Density-matrix bounds for BeOH as the Be–O bond stretches, (7e, 8o)

The model geometry is linear, with these bond lengths in Å: Be–O 1.40; O–H 0.95. From there Be–O is set to r = 1.2, 1.4, 1.7, 2, 2.4 and 2.8 Å, the pieces moving rigidly. At each point H is the Coulomb Hamiltonian of 7 electrons in the 8 natural orbitals of a ²A₁ CASSCF/def2-SVP solution, with 3 inner orbitals (3 a₁) kept full. This finite model is defined by its integrals in double precision, and its lower bounds say nothing about the continuum.

Orbitals at 1.4 Å (C2v labels; main atomic weights; outer means beyond the valence shells):
1 (b₁), 2 (b₂): O 2pπ
3 (a₁): σ(O–H); O 2p 64%, H 1s 28%
4 (a₁): σ on Be; Be 2s 76%, Be 2p 21%
5 (b₁), 6 (b₂): partly outer O pπ
7 (a₁): σ*(O–H); H 1s 61%, O 2p 21%
8 (a₁): outer σ

E(r) is H's lowest doublet eigenvalue, in millihartree (mEh) from −90.014 hartree. The correlation energy will mean its depth below Φ, the high-spin determinant of these orbitals with most weight in that state. How do the lower bounds hold up along this path, and what do they prove about its shape?

Energy bounds are rounded outwards (lower ones down, upper ones up). The gaps and percentages that follow come from the printed numbers.

⟨H⟩ is linear in the one- and two-electron density matrices (the moments), so its minimum under conditions that every state obeys is a lower bound, here certified in interval arithmetic. The minimizing moments are called the optimum. With annihilators a, occupations n = a†a and their total N, ⟨B†B⟩ ≥ 0 for any linear combination B of monomials aa (D), a†a† (Q) or a†a (G). For aaa (T1) or a†aa (T2), the three-electron terms cancel in ⟨B†B + BB†⟩ ≥ 0. With S_z = S = 1/2, the sum rules are ⟨X(N↑ − 4)⟩ = ⟨X(N↓ − 3)⟩ = ⟨XS₊⟩ = 0 for X = 1 or a†a.

Full CI gives the trial state Ψ (²A₁), which is numerically exact, so the gaps below are the lower bounds' own slack.
r | natural occupations | weight of Φ | correlation energy | E ≤
1.2 Å | 1.98 1.98 1.98 1.00 0.02 0.02 0.02 0.00 | 0.97 | 94.4 | −53.861
1.4 Å | 1.98 1.98 1.98 1.00 0.02 0.02 0.02 0.00 | 0.97 | 95.7 | −95.537
1.7 Å | 1.98 1.98 1.97 1.00 0.02 0.02 0.02 0.01 | 0.96 | 97.2 | −57.539
2 Å | 1.98 1.97 1.97 1.00 0.02 0.02 0.02 0.00 | 0.96 | 100 | 4.242
2.4 Å | 1.98 1.97 1.97 1.00 0.03 0.02 0.02 0.00 | 0.96 | 101 | 80.917
2.8 Å | 1.98 1.97 1.97 1.00 0.03 0.02 0.02 0.00 | 0.96 | 100 | 139.879

Lower bounds, with each gap as a share of the correlation energy:
r | DQ | DQG | DQG+T1 | DQG+T1+T2
1.2 Å | −521 (495%) | −58.13 (4.5%) | −56.03 (2.3%) | −54.071 (0.22%)
1.4 Å | −583 (509%) | −99.99 (4.7%) | −97.79 (2.4%) | −95.758 (0.23%)
1.7 Å | −589 (547%) | −62.26 (4.9%) | −59.88 (2.4%) | −57.769 (0.24%)
2 Å | −523 (527%) | −1.33 (5.6%) | 0.95 (3.3%) | 3.972 (0.27%)
2.4 Å | −478 (553%) | 75.05 (5.8%) | 77.47 (3.4%) | 80.644 (0.27%)
2.8 Å | −441 (581%) | 133.21 (6.7%) | 136.19 (3.7%) | 139.601 (0.28%)
mean seconds | 0.6 | 1.2 | 2.4 | 17

Next is the DQG optimum, uncertified. An eigenvalue is the least value of a condition's mean square over B with coefficients of norm 1 (– if above −10⁻⁵).
r | DQG gap | largest difference from Ψ's occupations | T1 eigenvalue | T2 eigenvalue | gap closed by T1
1.2 Å | 4.269 | 0.0025 | −0.0019 | −0.0031 | 49%
1.4 Å | 4.453 | 0.0029 | −0.0021 | −0.0035 | 49%
1.7 Å | 4.721 | 0.0038 | −0.0027 | −0.0049 | 50%
2 Å | 5.572 | 0.0042 | −0.0025 | −0.0038 | 41%
2.4 Å | 5.867 | 0.0063 | −0.0026 | −0.0042 | 41%
2.8 Å | 6.669 | 0.040 | −0.0029 | −0.0050 | 45%

At 1.4 Å, Ψ has the leading weights |22210000⟩ 0.966, |11211100⟩ 0.0072, |22010020⟩ 0.0057 (digits are occupations of that point's natural orbitals, in order). The DQG optimum violates T1, for example on orbitals 3 [σ(O–H)], 7 [σ*(O–H)] and 8 [outer σ]. For B = a₈↑a₇↑a₃↑ (braces are anticommutators), {B†, B} = n₃↑n₇↑n₈↑ + (1−n₃↑)(1−n₇↑)(1−n₈↑) = 1 − n₃↑ − n₇↑ − n₈↑ + n₃↑n₇↑ + n₃↑n₈↑ + n₇↑n₈↑ has the mean 0.0004 in Ψ, but −0.0005 in that optimum. Alone, this inequality gives E ≥ −99.94, closing 1.1% of the gap.

That optimum also violates T2, for example on orbitals 1, 2 [O 2pπ], 4 [σ on Be] and 5, 6 [partly outer O pπ]. Take B₁ = a†₅↓a₄↑a₂↑ and B₂ = a†₁↓a₆↑a₄↑.
rounded mean of | Ψ | DQG
{B₁†, B₁} = n₂↑n₄↑(1−n₅↓) + (1−n₂↑)(1−n₄↑)n₅↓ = n₅↓ + n₂↑n₄↑ − n₂↑n₅↓ − n₄↑n₅↓ | 0.9804 | 0.9796
{B₂†, B₂} = (1−n₁↓)n₄↑n₆↑ + n₁↓(1−n₄↑)(1−n₆↑) | 0.0026 | 0.0018
{B₁†, B₂} = [n₄↑ + (1−n₄↑)]a†₁↓a†₂↑a₆↑a₅↓ = a†₁↓a†₂↑a₆↑a₅↓ | 0.0477 | 0.0510
In the last column the cross term's size exceeds the Cauchy–Schwarz limit √(0.9796×0.0018) = 0.0420. For B = B₁ − 15B₂, ⟨B†B + BB†⟩ = 0.9796 + 225×0.0018 − 30×0.0510 = −0.1454, against 0.1344 in Ψ. Alone, this 2×2 block gains next to nothing.

At 2.8 Å, where the DQG gap is largest in mEh, Ψ has the leading weights |22210000⟩ 0.962, |11210110⟩ 0.0068, |12111100⟩ 0.0064. The DQG optimum violates T2, for example on orbitals 1, 2 [O 2pπ], 4 [σ on Be] and 6, 7 [outer O pπ]. Take B₁ = a†₇↑a₄↑a₁↑ and B₂ = a†₂↑a₆↑a₄↑.
rounded mean of | Ψ | DQG
{B₁†, B₁} = n₁↑n₄↑(1−n₇↑) + (1−n₁↑)(1−n₄↑)n₇↑ = n₇↑ + n₁↑n₄↑ − n₁↑n₇↑ − n₄↑n₇↑ | 0.9775 | 0.9762
{B₂†, B₂} = (1−n₂↑)n₄↑n₆↑ + n₂↑(1−n₄↑)(1−n₆↑) | 0.0021 | −0.0002
{B₁†, B₂} = [n₄↑ + (1−n₄↑)]a†₁↑a†₂↑a₇↑a₆↑ = a†₁↑a†₂↑a₇↑a₆↑ | 0.0361 | 0.0351
The last column's −0.0002 for B₂ is already impossible, and the cross term makes it worse. For B = B₁ − 17B₂, ⟨B†B + BB†⟩ = 0.9762 − 289×0.0002 − 34×0.0351 = −0.2750, against 0.3570 in Ψ. Alone, this 2×2 block gives E ≥ 133.24, closing 0.4% of the gap.

That optimum also violates T1, for example on orbitals 4 [σ on Be] and 7 [outer O pπ]. For B = a₇↑a₄↓a₄↑, {B†, B} = n₄↑n₄↓n₇↑ + (1−n₄↑)(1−n₄↓)(1−n₇↑) = 1 − n₄↑ − n₄↓ − n₇↑ + n₄↑n₄↓ + n₄↑n₇↑ + n₄↓n₇↑ has the mean 0.0008 in Ψ, but −0.0013 in that optimum. Alone, this inequality gives E ≥ 133.23, closing 0.3% of the gap.

One point's lower bound and another's upper bound enclose E(2.8 Å) − E(1.4 Å), which the trial energies put at 235.416.
conditions | at least | at most | width over that
DQG | 133.21 − (−95.537) = 228.747 | 139.879 − (−99.99) = 239.869 | 4.7%
DQG+T1 | 136.19 − (−95.537) = 231.727 | 139.879 − (−97.79) = 237.669 | 2.5%
DQG+T1+T2 | 139.601 − (−95.537) = 235.138 | 139.879 − (−95.758) = 235.637 | 0.21%
DQG proves that 1.4 Å is the lowest of these points in this orbital space, whereas DQ cannot rule out 1.2 Å, 1.7 Å, 2 Å, 2.4 Å or 2.8 Å.